Six quantum particles joined as a network of 10 bonds: bounds from springs

Six distinguishable particles of mass 1 move in the two-dimensional continuum at zero total momentum. They are bonded along 12, 14, 15, 23, 24, 25, 34, 35, 45, 56, and H = Σpᵢ²/2mᵢ + Σ_bonds v(r), with ħ = 1. Bound the ground-state energy E for v = ln r and v = r^(3/2).

Bounds are rounded outwards (lower ones down, upper ones up), and the constants in their formulas in the safe direction. Percentages come from the printed numbers.

If the kinetic energy is at least Σap², with each p conjugate to its bond, then E is at least the sum of the lowest levels e(a) of ap² + v. The naive split divides each particle's 1/2m equally among its bonds. Any springs kr²/2 on the bonds give a split that wastes nothing: if their ground state has ⟨r²⟩ = D on a bond, then a = kD²/2 and p = Σₗ⟨rₗ·r⟩pₗ/⟨r²⟩ (optimized Hall–Post). In the tables D, a and e are rounded down in turn, and sums count each bond of a row. For k = 1 the normal modes' z = ω² solve (z − 1)(z − 3)(z − 5)²(z − 6) = 0, and are 1, 3, 5, 5, 6, so Σω = ΣD ≈ 9.654.
bonds | naive a | D | a
12, 14, 23, 34 | 1/6 + 1/8 = 7/24 | 0.959495 | 0.460315
15, 35 | 1/6 + 1/10 = 4/15 | 0.940376 | 0.442153
24 | 1/8 + 1/8 = 1/4 | 0.894427 | 0.399999
25, 45 | 1/8 + 1/10 = 9/40 | 0.875308 | 0.383082
56 | 1/10 + 1/2 = 3/5 | 1.289897 | 0.831917

For v = ln r, scaling gives e(a) ≥ 0.526508 + (ln a)/2. The best springs obey k ∝ 1/D, solved by iteration (0.04 s) and rounded.
bond | naive e | e at k = 1 | tuned k | D | a | e
12 (×4) | −0.0896 | 0.1385 | 0.9 | 1.00153 | 0.45137 | 0.1287
15 (×2) | −0.1344 | 0.1184 | 0.91 | 0.98563 | 0.44201 | 0.1182
24 | −0.1667 | 0.0683 | 0.98 | 0.91669 | 0.41175 | 0.0828
25 (×2) | −0.2194 | 0.0467 | 1 | 0.90022 | 0.40519 | 0.0748
56 | 0.2710 | 0.4344 | 0.51 | 1.76315 | 0.79271 | 0.4103
Summing over bonds gives E ≥ −0.9617 (naive), 1.3869 (k = 1) and 1.3939 (tuned k). Parabolas α + 1.24 kr²/2 that touch v lie above it, so envelope theory gives Σα + Σω ≤ −5.4237 + 8.9974 × √1.24, and E ≤ 4.5954. A Gaussian with variances sD has ⟨H⟩ ≤ 2.2494/s + 5 ln s + 0.70321, so E ≤ 1.7094 at s = 0.45. Write it as exp(−ρ²/4s). Any function of this hyperradius ρ sees at most −0.89976∇² + 10 ln ρ − 10.293 in 10 dimensions, the operator that reproduces those terms, so E ≤ 1.6288. A sum of 50 Gaussians reaches 1.5356 (13 s).
Thus 1.3939 ≤ E ≤ 1.5356. Relative to ⟨T⟩ = 5, the three splits fall short by 50%, 3.0% and 2.8%, and the envelope misses by 61%. Tuning the springs closes 5% of the gap left at k = 1.

For v = r^(3/2), scaling gives e(a) ≥ 1.88446 a^(3/7). The best springs obey k ∝ 1/D^(1/4), solved by iteration (0.05 s) and rounded.
bond | naive e | e at k = 1 | tuned k | D | a | e
12 (×4) | 1.111 | 1.351393 | 0.98 | 0.967863 | 0.459011 | 1.349751
15 (×2) | 1.069 | 1.328279 | 0.98 | 0.949293 | 0.441567 | 1.327524
24 | 1.040 | 1.272450 | 0.99 | 0.899842 | 0.400809 | 1.273553
25 (×2) | 0.994 | 1.249101 | 1 | 0.880450 | 0.387596 | 1.255388
56 | 1.513 | 1.741548 | 0.9 | 1.354764 | 0.825923 | 1.736159
Summing over bonds gives E ≥ 11.123 (naive), 13.574330 (k = 1) and 13.574540 (tuned k). Parabolas α + 1.65 kr²/2 that touch v lie above it, so envelope theory gives Σα + Σω ≤ 2.025 + 9.526 × √1.65, and E ≤ 14.262. A Gaussian with variances sD has ⟨H⟩ ≤ 2.38142/s + 15.1849 s^(3/4), so E ≤ 13.5887 at s = 0.409. Functions of its hyperradius see at most −0.952568∇² + 2.75049 ρ^(3/2) in 10 dimensions, so E ≤ 13.5844. A sum of 50 Gaussians reaches 13.5804 (17 s).
Thus 13.574540 ≤ E ≤ 13.5804. Relative to the best upper bound, the three splits fall short by 18%, 0.045% and 0.043%, and the envelope misses by 5.0%. Tuning the springs closes 3% of the gap left at k = 1.